Levels of a potential that changes its power, bounded by its classical partition function

In the continuum in three dimensions, H = −∇² + V(r) (ħ = 1, mass ½), with V(r) = 4r⁴/(1 + r²). Bound the lowest level E for ℓ = 0, 1, 2, 4, 5, 7 and 9, from integrals of the Boltzmann factor e^(−tV). Errors, in brackets, are relative to the kinetic energy.

Bounds are rounded outwards (lower ones down, upper ones up). Errors come from the printed numbers, unless stated otherwise.

Dividing out r^ℓ makes each of these levels a ground state in D = 3 + 2ℓ dimensions. There the classical partition function is Z = cJ/t^(D/2), with J = ∫r^(D−1) e^(−tV) dr and c = 2^(1−D)/Γ(D/2). Golden–Thompson gives e^(−tE) ≤ Z for every t (Symanzik's bound). One can instead bound the kinetic energy by the density's entropy (log-Sobolev), and then use Gibbs' variational principle. That raises the bound to E ≥ (D ln(e/2) − ln Z)/t, which is exact for an oscillator. For comparison, Hardy's inequality gives E ≥ min[V + 0.25(D − 2)²/r²]. From above, ψ = e^(−tV/2) has the energy ⟨V⟩ + 0.25t²⟨V′²⟩, where V′ = 8r³(2 + r²)/(1 + r²)². Integrals are enclosed in interval arithmetic, and errors are measured from the middle of a validated node count's interval.

For ℓ = 0, D = 3, c = 1/(2√π) and 4.4553 < E < 4.4554, with a kinetic energy near 2.62.
- Hardy's inequality gives the minimum of V + 0.25/r², at r ≈ 0.61, so E ≥ 1.07 (129%).
- Symanzik, at t = 0.81: J ≈ 0.2129 and ln Z ≈ −2.496, so E ≥ 3.08 (52%).
- Log-Sobolev, at t = 0.57: J ≈ 0.30520, so tE is at least about 0.9206 + 1.6091, and E ≥ 4.438 (0.66%). Numerically, Gibbs' step causes 76% of the unrounded error.
- The trial state, at t = 0.55: ⟨V⟩ ≈ 1.9099 and ⟨V′²⟩ ≈ 34.4716, so E ≤ 4.517 (2.4%).

The log-Sobolev bound in the other sectors:
ℓ | c | t | J | ln Z | lower
1 | 1/(12√π) | 0.55 | 0.283767 | −2.82228 | 7.920 (0.30%)
2 | 1/(120√π) | 0.53 | 0.427266 | −3.98813 | 11.5775 (0.13%)
4 | 1/(30240√π) | 0.52 | 2.03083 | −6.58425 | 19.1531 (0.039%)
5 | 1/(665280√π) | 0.514 | 6.13605 | −7.84019 | 23.0141 (0.022%)
7 | 1/(518918400√π) | 0.51 | 82.8508 | −10.49915 | 30.8149 (0.0091%)
9 | 1/(670442572800√π) | 0.507 | 1816.470 | −13.166854 | 38.68000 (0.0038%)

The other two lower bounds, the trial state's upper bound, and the true level with its uncertified kinetic energy:
ℓ | Hardy | Symanzik | trial state | E between | ⟨T⟩
1 | 4.20 (82%) | 5.53 (53%) | 7.979 (0.99%) | 7.9337 and 7.9338 | 4.57
2 | 7.72 (59%) | 8.14 (52%) | 11.617 (0.47%) | 11.58627 and 11.58628 | 6.57
4 | 15.2 (37%) | 13.5 (53%) | 19.172 (0.14%) | 19.15723 and 19.15724 | 10.6
5 | 19.0 (32%) | 16.3 (53%) | 23.027 (0.080%) | 23.01690 and 23.01691 | 12.6
7 | 26.8 (24%) | 22.0 (53%) | 30.8214 (0.030%) | 30.81642 and 30.81643 | 16.7
9 | 34.6 (20%) | 27.7 (53%) | 38.6835 (0.013%) | 38.680789 and 38.680790 | 20.7

Hardy beats Symanzik for ℓ = 4, 5, 7 and 9, but never beats log-Sobolev here.